Barta bounds for the 1sσ level of NeF¹⁸⁺ at R = 0.25

An electron in ℝ³ has H = −½Δ − 10/r_A − 9/r_B in atomic units, with A and B fixed 0.25 apart. With ξ = (r_A+r_B)/0.25 and η = (r_B−r_A)/0.25, 1sσ is f(ξ)g(η), where f has no node and g has no node. We enclose its energy E without any integral.

Bounds are rounded outwards (lower ones down, upper ones up). Gaps come from the printed bounds.

The atomic ψ = exp(−10r_A) has Hψ/ψ = −50 − 9/r_B, which has no floor. With both cusps, exp(−10r_A − 9r_B) has Hψ/ψ = −181/2 − 90cos θ, where AB subtends θ at the electron, so −361/2 ≤ E ≤ −1/2.

For E = −32p², 2r_Ar_B(H−E) acts on fg as the sum of
X = −(ξ²−1)∂² − 2ξ∂ + p²(ξ²−1) − 4.75ξ and Y = −(1−η²)∂² + 2η∂ + p²(1−η²) − 0.25η.
X's lowest eigenvalue α and Y's lowest β grow with p and cancel at 1sσ, so α + β ≥ 0 at some p proves E ≥ −32p². By Barta's inequality they lie within the ranges of Xf/f and Yg/g for positive trial functions.

From below, take p = 1.71, t = (ξ−1)/(ξ+1) in [0,1), and f = (ξ+1)^(0.39) e^(−1.71ξ)h(t). Then Xf/f has the term (3.42×1.39 − 4.75)ξ ≥ 0.0038, and the rest is −1.7238 − 0.1521t − [t(1−t)²h″ + (1 − 8.06t + 0.22t²)h′]/h. Put h = exp(∫v dt) with v = 0.02. That makes the rest
−1.7438 + 0.0087t − 0.0036t² − 0.0004t³,
which runs from −1.7438 at t = 0 to −1.7391 at 1. Adding the ξ term's 0.0038, α ≥ −1.740.
Put g = exp(∫v dη) with v = 0.21 + 1.06η − 0.09η² − 0.17η³. Then Yg/g = 2.9241 − 0.25η − 2.9241η² − (1−η²)(1.1041 + 0.2652η + 0.5758η² − 0.2622η³ − 0.3523η⁴ + 0.0306η⁵ + 0.0289η⁶) + 2η(0.21 + 1.06η − 0.09η² − 0.17η³)
= 1.82 − 0.0952η − 0.2758η² + 0.3474η³ + 0.5881η⁴ − 0.2928η⁵ − 0.3812η⁶ + 0.0306η⁷ + 0.0289η⁸,
whose turning and end values are 1.7900 at η = −1, 1.7762 at −0.75, 1.8272 at −0.15, 1.7685 at 0.47, 1.8042 at 0.85 and 1.7700 at 1. So β ≥ 1.768, α + β ≥ 0.028, and E ≥ −32(1.71)² ≥ −93.6. Here and below, coefficients are shown rounded, but each step and value uses the exact ones.

From above, take p = 1.693, and f = (ξ+1)^(0.4) e^(−1.693ξ)h(t). Then Xf/f has the term (3.386×1.4 − 4.75)ξ ≤ −0.0096, and the rest is −1.7544 − 0.16t − [t(1−t)²h″ + (1 − 7.972t + 0.2t²)h′]/h. Put h = exp(∫v dt) with v = 0.02. That makes the rest
−1.7744 − 0.001t − 0.0032t² − 0.0004t³,
which runs from −1.7744 at t = 0 to −1.7790 at 1. Adding the ξ term's −0.0096, α ≤ −1.784.
Put g = exp(∫v dη) with v = 0.2 + 1.06η − 0.09η² − 0.19η³. Then Yg/g = 2.8662 − 0.25η − 2.8662η² − (1−η²)(1.1 + 0.244η + 0.5176η² − 0.2668η³ − 0.3947η⁴ + 0.0342η⁵ + 0.0361η⁶) + 2η(0.2 + 1.06η − 0.09η² − 0.19η³)
= 1.7662 − 0.094η − 0.1638η² + 0.3308η³ + 0.5323η⁴ − 0.301η⁵ − 0.4308η⁶ + 0.0342η⁷ + 0.0361η⁸,
whose turning and end values are 1.7700 at η = −1, 1.7744 at −0.92, 1.7640 at −0.62, 1.7768 at −0.22, 1.7324 at 0.39, 1.7754 at 0.81 and 1.7100 at 1. So β ≤ 1.777, α + β ≤ −0.007, and E ≤ −32(1.693)² ≤ −91.71.

At p = 1.71, α's floor −1.740 becomes −1.88 without the coefficient 0.02. At p = 1.71, β's floor 1.768 becomes 1.35 without the coefficient 0.21, −0.35 without the coefficient 1.06, 1.61 without the coefficient −0.09 and 1.66 without the coefficient −0.17. Without (ξ+1)^(0.39), Xf/f would fall like −1.33ξ and give no bound.

Tuning p and the polynomials in the two exponents, of the listed degrees in t and η, gives these bounds on E. It starts from a fit to the finite-difference results below. The slack is how far the floors lie under α and β at the true p.
degrees | lower | upper | gap/(−E) | slack under α, β | time
0, 0 | −198 | −73 | 135% | 0.1, 2 | 3 ms
0, 1 | −181 | −81 | 108% | 0.1, 2 | 30 ms
1, 2 | −95.4 | −89.1 | 6.8% | 0.0004, 0.1 | 60 ms
1, 3 | −94.5 | −90.4 | 4.4% | 0.0004, 0.09 | 70 ms
2, 4 | −92.82 | −91.97 | 0.92% | 7×10⁻⁶, 0.02 | 80 ms
3, 6 | −92.40 | −92.29 | 0.12% | <10⁻⁶, 0.002 | 80 ms
4, 8 | −92.352 | −92.340 | 0.013% | <10⁻⁶, 0.0003 | 90 ms

Finite differences, uncertified, give E ≈ −92.3459 and α = −β ≈ −1.770. At degree 4, the best Yg/g touches its floor at −0.74 (weight 0.29), 0.45 (weight 0.53) and 1.00 (weight 0.18), the weights being the Lagrange multipliers of the search for the highest floor. As a distribution these have ⟨η⟩ = 0.20 and ⟨η²⟩ = 0.45, against the true 0.16 and 0.43.